Density-matrix bounds for the H₈²⁺ antiprism as it expands, (6e, 8o)

The 8 protons form a square antiprism, whose edges all have the length r = 0.8, 1, 1.3, 1.6, 2, 2.5 and 3 Å. At each point H is the Coulomb Hamiltonian of 6 electrons in the 8 natural orbitals of a ¹A₁ CASSCF/6-31G solution. This finite model is defined by its integrals in double precision, and its lower bounds say nothing about the continuum.

Orbitals at 1 Å (C2v labels; main atomic weights):
1 (a₁): σ
2 (b₁): σ; H1/H2/H3/H4 1s 49%, H6/H8 1s 50%
3 (b₂): σ; H1/H2/H3/H4 1s 49%, H5/H7 1s 50%
4 (a₁): mixed; H 1s 96%
5 (b₁): σ*; H1/H2/H3/H4 1s 49%, H6/H8 1s 49%
6 (b₂): σ*; H1/H2/H3/H4 1s 49%, H5/H7 1s 49%
7 (a₁), 8 (a₂): σ*

E(r) is H's lowest singlet eigenvalue, in millihartree (mEh) from −2.804 hartree. The correlation energy will mean its depth below the restricted Hartree–Fock solution of H that is reached from Φ, the closed-shell determinant of these orbitals with most weight in that state. How do the lower bounds hold up along this path, and do MP2 or coupled cluster fall below them?

Energy bounds are rounded outwards (lower ones down, upper ones up), and MP2, CCSD and CCSD(T) energies towards E. The bounds' gaps, and the percentages that follow, come from the printed numbers.

⟨H⟩ is linear in the one- and two-electron density matrices (the moments), so its minimum under conditions that every state obeys is a lower bound, here certified in interval arithmetic. The minimizing moments are called the optimum. With annihilators a, occupations n = a†a and their total N, ⟨B†B⟩ ≥ 0 for any linear combination B of monomials aa (D), a†a† (Q) or a†a (G). For aaa (T1) or a†aa (T2), the three-electron terms cancel in ⟨B†B + BB†⟩ ≥ 0. The moments are spin-invariant, and obey the sum rules ⟨X(N − 6)⟩ = ⟨XS_z⟩ = 0 for X = 1 or a†a.

Full CI gives the trial state Ψ (¹A₁), which is numerically exact, so the gaps below are the lower bounds' own slack.
r | natural occupations | weight of Φ | correlation energy | E ≤
0.8 Å | 1.98 1.95 1.95 0.07 0.01 0.01 0.01 0.01 | 0.94 | 101 | 370.368
1 Å | 1.97 1.93 1.93 0.10 0.02 0.02 0.02 0.02 | 0.91 | 115 | −114.812
1.3 Å | 1.94 1.87 1.87 0.16 0.04 0.04 0.04 0.04 | 0.85 | 136 | −301.915
1.6 Å | 1.90 1.80 1.80 0.24 0.07 0.07 0.06 0.06 | 0.76 | 160 | −327.27
2 Å | 1.81 1.66 1.66 0.37 0.13 0.13 0.12 0.12 | 0.61 | 210 | −270.79
2.5 Å | 1.65 1.47 1.47 0.53 0.22 0.22 0.22 0.22 | 0.42 | 301 | −182.37
3 Å | 1.48 1.30 1.30 0.63 0.32 0.32 0.32 0.32 | 0.28 | 402 | −129.84

Lower bounds, with each gap as a share of the correlation energy:
r | DQ | DQG | DQG+T1 | DQG+T1+T2
0.8 Å | 96 (272%) | 352.28 (18%) | 358.23 (12%) | 369.906 (0.46%)
1 Å | −412 (258%) | −136.8 (19%) | −129.61 (13%) | −115.582 (0.67%)
1.3 Å | −683 (280%) | −328.6 (20%) | −320.21 (13%) | −303.406 (1.1%)
1.6 Å | −794 (292%) | −357.5 (19%) | −348.5 (13%) | −329.73 (1.5%)
2 Å | −784 (244%) | −304.7 (16%) | −295.5 (12%) | −274.81 (1.9%)
2.5 Å | −711 (176%) | −215.8 (11%) | −208.6 (8.7%) | −187.80 (1.8%)
3 Å | −623 (123%) | −156.6 (6.7%) | −152.5 (5.6%) | −135.75 (1.5%)
mean seconds | 0.07 | 0.1 | 0.3 | 1.8

Next is the DQG optimum, uncertified. An eigenvalue is the least value of a condition's mean square over B with coefficients of norm 1 (– if above −10⁻⁵). At 2.5 Å and 3 Å another singlet is so close that the optimum may resemble a mixture of states.
r | DQG gap | largest difference from Ψ's occupations | T1 eigenvalue | T2 eigenvalue | gap closed by T1
0.8 Å | 18.088 | 0.035 | −0.0036 | −0.0064 | 33%
1 Å | 21.988 | 0.048 | −0.0057 | −0.010 | 33%
1.3 Å | 26.685 | 0.075 | −0.010 | −0.018 | 31%
1.6 Å | 30.23 | 0.096 | −0.015 | −0.029 | 30%
2 Å | 33.91 | 0.12 | −0.026 | −0.046 | 27%
2.5 Å | 33.43 | 0.099 | −0.040 | −0.068 | 22%
3 Å | 26.76 | 0.11 | −0.065 | −0.11 | 15%

At 0.8 Å, Ψ has the leading weights |22200000⟩ 0.941, |22020000⟩ 0.011, |20220000⟩ 0.011 (digits are occupations of that point's natural orbitals, in order). The DQG optimum violates T2, for example on orbitals 1, 2 [σ] and 6 [σ*]. Take B₁ = a†₁↓a₆↓a₂↑ and B₂ = a†₂↓a₆↓a₁↑ (braces are anticommutators).
rounded mean of | Ψ | DQG
{B₁†, B₁} = (1−n₁↓)n₂↑n₆↓ + n₁↓(1−n₂↑)(1−n₆↓) = n₁↓ − n₁↓n₂↑ − n₁↓n₆↓ + n₂↑n₆↓ | 0.0216 | 0.0282
{B₂†, B₂} = n₁↑(1−n₂↓)n₆↓ + (1−n₁↑)n₂↓(1−n₆↓) | 0.0047 | −0.0007
{B₁†, B₂} = −[n₆↓ + (1−n₆↓)]a†₂↑a†₂↓a₁↓a₁↑ = −a†₂↑a†₂↓a₁↓a₁↑ | −0.0061 | −0.0077
The last column's −0.0007 for B₂ is already impossible, and the cross term makes it worse. For B = B₁ + 3B₂, ⟨B†B + BB†⟩ = 0.0282 − 9×0.0007 − 6×0.0077 = −0.0243, against 0.0273 in Ψ. Alone, this 2×2 block, the better of two tried, gives E ≥ 352.56, closing 1.5% of the gap.

At 1 Å, Ψ has the leading weights |22200000⟩ 0.911, |22020000⟩ 0.014, |20220000⟩ 0.014. The DQG optimum violates T1, for example on orbitals 1, 3 [σ], 4 [mixed] and 5, 6 [σ*]. Take B₁ = a₆↑a₅↑a₃↑ and B₂ = a₅↑a₄↑a₁↑.
rounded mean of | Ψ | DQG
{B₁†, B₁} = n₃↑n₅↑n₆↑ + (1−n₃↑)(1−n₅↑)(1−n₆↑) = 1 − n₃↑ − n₅↑ − n₆↑ + n₃↑n₅↑ + n₃↑n₆↑ + n₅↑n₆↑ | 0.0273 | 0.0399
{B₂†, B₂} = n₁↑n₄↑n₅↑ + (1−n₁↑)(1−n₄↑)(1−n₅↑) | 0.0044 | 0.0003
{B₁†, B₂} = −[n₅↑ + (1−n₅↑)]a†₃↑a†₆↑a₄↑a₁↑ = −a†₃↑a†₆↑a₄↑a₁↑ | 0.0070 | 0.0090
In the last column the cross term's size exceeds the Cauchy–Schwarz limit √(0.0399×0.0003) = 0.0035. For B = B₁ − 3B₂, ⟨B†B + BB†⟩ = 0.0399 + 9×0.0003 − 6×0.0090 = −0.0114, against 0.0249 in Ψ. Alone, this 2×2 block gains next to nothing.

That optimum also violates T2, for example on orbitals 1, 2, 3 [σ] and 5, 6 [σ*]. Take B₁ = a†₃↓a₆↓a₁↑ and B₂ = a†₂↓a₅↓a₁↑.
rounded mean of | Ψ | DQG
{B₁†, B₁} = n₁↑(1−n₃↓)n₆↓ + (1−n₁↑)n₃↓(1−n₆↓) = n₃↓ − n₁↑n₃↓ + n₁↑n₆↓ − n₃↓n₆↓ | 0.0145 | 0.0076
{B₂†, B₂} = n₁↑(1−n₂↓)n₅↓ + (1−n₁↑)n₂↓(1−n₅↓) | 0.0145 | 0.0076
{B₁†, B₂} = −[n₁↑ + (1−n₁↑)]a†₂↓a†₆↓a₅↓a₃↓ = −a†₂↓a†₆↓a₅↓a₃↓ | −0.0068 | −0.0097
In the last column the cross term's size exceeds the Cauchy–Schwarz limit √(0.0076×0.0076) = 0.0076. For B = B₁ + B₂, ⟨B†B + BB†⟩ = 0.0076 + 0.0076 − 2×0.0097 = −0.0042, against 0.0154 in Ψ. Alone, this 2×2 block gains next to nothing.

At 2 Å, where the DQG gap is largest in mEh, Ψ has the leading weights |22200000⟩ 0.614, |21110001⟩ 0.043, |11211000⟩ 0.040. The DQG optimum violates T1, for example on orbitals 2, 3 [σ], 4 [mixed] and 7, 8 [σ*]. Take B₁ = a₈↑a₇↑a₄↓ and B₂ = a₄↓a₃↑a₂↑.
rounded mean of | Ψ | DQG
{B₁†, B₁} = n₄↓n₇↑n₈↑ + (1−n₄↓)(1−n₇↑)(1−n₈↑) = 1 − n₄↓ − n₇↑ − n₈↑ + n₄↓n₇↑ + n₄↓n₈↑ + n₇↑n₈↑ | 0.763 | 0.719
{B₂†, B₂} = n₂↑n₃↑n₄↓ + (1−n₂↑)(1−n₃↑)(1−n₄↓) | 0.032 | 0.006
{B₁†, B₂} = [n₄↓ + (1−n₄↓)]a†₇↑a†₈↑a₃↑a₂↑ = a†₇↑a†₈↑a₃↑a₂↑ | 0.062 | 0.101
In the last column the cross term's size exceeds the Cauchy–Schwarz limit √(0.719×0.006) = 0.066. For B = B₁ − 5B₂, ⟨B†B + BB†⟩ = 0.719 + 25×0.006 − 10×0.101 = −0.141, against 0.943 in Ψ. Alone, this 2×2 block gains next to nothing.

That optimum also violates T2, for example on orbitals 1, 2 [σ] and 6 [σ*]. Take B₁ = a†₁↓a₆↓a₂↑ and B₂ = a†₂↓a₆↓a₁↑.
rounded mean of | Ψ | DQG
{B₁†, B₁} = (1−n₁↓)n₂↑n₆↓ + n₁↓(1−n₂↑)(1−n₆↓) = n₁↓ − n₁↓n₂↑ − n₁↓n₆↓ + n₂↑n₆↓ | 0.136 | 0.153
{B₂†, B₂} = n₁↑(1−n₂↓)n₆↓ + (1−n₁↑)n₂↓(1−n₆↓) | 0.034 | 0.002
{B₁†, B₂} = −[n₆↓ + (1−n₆↓)]a†₂↑a†₂↓a₁↓a₁↑ = −a†₂↑a†₂↓a₁↓a₁↑ | −0.027 | −0.039
In the last column the cross term's size exceeds the Cauchy–Schwarz limit √(0.153×0.002) = 0.017. For B = B₁ + 3B₂, ⟨B†B + BB†⟩ = 0.153 + 9×0.002 − 6×0.039 = −0.063, against 0.280 in Ψ. Alone, this 2×2 block gains next to nothing.

MP2, CCSD (iterated from the CISD amplitudes) and CCSD(T) are floating-point values for the same H, on the restricted Hartree–Fock solution that Φ relaxes to. A value below a lower bound is marked with the first rung that shows it. A ? means that the printed bounds do not decide. Unmarked values lie above E.
r | HOMO–LUMO gap (hartree) | MP2 | CCSD | CCSD(T)
0.8 Å | 0.69 | 398.3 | 371.05 | 370.59
1 Å | 0.58 | −78.8 | −113.74 | −114.48
1.3 Å | 0.44 | −252.5 | −300.06 | −301.44
1.6 Å | 0.36 | −263.0 | −324.6 | −326.95
2 Å | 0.29 | −179.6 | −267.7 | −272.32 ?
2.5 Å | 0.23 | −54.9 | −183.53 ? | −194.2 < DQG+T1+T2
3 Å | 0.18 | 10.3 | −149.8 < DQG+T1+T2 | −174.9 < DQG
CCSD(T) is below this H's exact energy at 2.5 Å and 3 Å, at 3 Å by at least −135.75 − (−174.9) = 39.15 mEh (9.7% of the correlation energy). CCSD is below this H's exact energy at 3 Å, by at least −135.75 − (−149.8) = 14.05 mEh (3.5% of the correlation energy).

One point's lower bound and another's upper bound enclose E(3 Å) − E(1.6 Å), which the trial energies put at 197.43.
conditions | at least | at most | width over that
DQG | −156.6 − (−327.27) = 170.67 | −129.84 − (−357.5) = 227.66 | 29%
DQG+T1 | −152.5 − (−327.27) = 174.77 | −129.84 − (−348.5) = 218.66 | 22%
DQG+T1+T2 | −135.75 − (−327.27) = 191.52 | −129.84 − (−329.73) = 199.89 | 4.2%
DQG+T1 proves that 1.6 Å is the lowest of these points in this orbital space, whereas DQG cannot rule out 1.3 Å.